Stability against breakup of charges (−1, −2, +1, +2) of masses (2, 2, 1.5, 1)

Four point charges move in continuous three-dimensional space, with H = Σ pᵢ²/2mᵢ + Σᵢ<ⱼ qᵢqⱼ/rᵢⱼ and ħ = 1. Particles 1 to 4 have charges −1, −2, +1, +2 and masses 2, 2, 1.5, 1. E is the bottom of the spectrum, at zero total momentum. Labels such as 13 name groups of particles. Is there a bound state, and by how much?

All bounds are rounded outwards (lower ones down, upper ones up). Percentages come from the printed numbers and, except the first trial function's, are rounded down.

By the HVZ theorem the continuum starts at the lowest breakup into two fragments. A trial energy proves binding only against lower bounds on those. A fragment with no attraction counts as 0, and a pair with attraction −g/r and ν = 1/mᵢ + 1/mⱼ has −g²/(2ν). Triples are bounded below by a verified local energy (Barta) or by their pairs. Upper bounds come from Gaussians or from their own breakups. Rounded outwards:
13: g = 1, ν = 7/6, energy [−0.42858, −0.42857]
14: g = 2, ν = 1.5, energy [−1.33334, −1.33333]
23: g = 2, ν = 7/6, energy [−1.71429, −1.71428]
24: g = 4, ν = 1.5, energy [−5.33334, −5.33333]
123: [−1.71724, −1.71428], not shown to be below its pair 23
124: [−5.34264, −5.33333], not shown to be below its pair 24
134: [−1.33583, −1.33333], not shown to be below its pair 14
234: [−5.34056, −5.33333], not shown to be below its pair 24

The breakups are:
fragments | their charges | energy
13 + 24 | 0, 0 | [−5.76192, −5.76190]
234 + 1 | +1, −1 | [−5.34056, −5.33333]
124 + 3 | −1, +1 | [−5.34264, −5.33333]
14 + 23 | +1, −1 | [−3.04763, −3.04761]
123 + 4 | −2, +2 | [−1.71724, −1.71428]
134 + 2 | +2, −2 | [−1.33583, −1.33333]
12 + 34 | −3, +3 | 0
The lowest is 13 + 24.

A first trial function is exp(−Σ aᵢⱼrᵢⱼ²), with a₁₃ = 0.21, a₁₄ = 0.0034, a₂₃ = 0.0056, a₂₄ = 2.0 and the rest zero. Its kinetic energy is (3/2)Σaν ≈ (3/2)(0.21 × 7/6 + 0.0034 × 1.5 + 0.0056 × 7/6 + 2.0 × 1.5) ≈ 4.88. Each ⟨1/r⟩ is √(8/(πΩ)), where Ω is the pair's resistance in a network of conductances aᵢⱼ: Ω₁₂ = 113.0, Ω₁₃ = 4.714, Ω₁₄ = 113.1, Ω₂₃ = 111.9, Ω₂₄ = 0.4995, Ω₃₄ = 112.0. The potential energy is 2 × 0.1501 − 0.7350 − 2 × 0.1501 − 2 × 0.1509 − 4 × 2.258 + 2 × 0.1508 ≈ −9.77. The total, about −4.89, is 15% short of −5.76192.

Sums of such Gaussians, with every aᵢⱼ locally optimized as a random search adds terms, under a growing cap on their widths, give in ball arithmetic the upper bounds U. Margins are relative, and rounded down.
Gaussians | U | margin below −5.76192 | seconds
1 | −4.887 | −15.2% | 0.05
3 | −5.662 | −1.74% | 0.2
8 | −5.749 | −0.225% | 0.6
20 | −5.76103 | −0.0155% | 1.6
60 | −5.76167 | −0.00434% | 3.6
200 | −5.76178 | −0.00243% | 13
With one Gaussian, this search's gain over the function above is lost in the rounding.

The best U stays 1.2×10⁻⁴ above the fragments' upper bound, with ⟨r₃₄⟩ = 87 in the last trial state. So no binding is found, though these bounds don't exclude it. A separate splitting of H into triples gives E ≥ −5.880, so the binding energy is at most 0.119.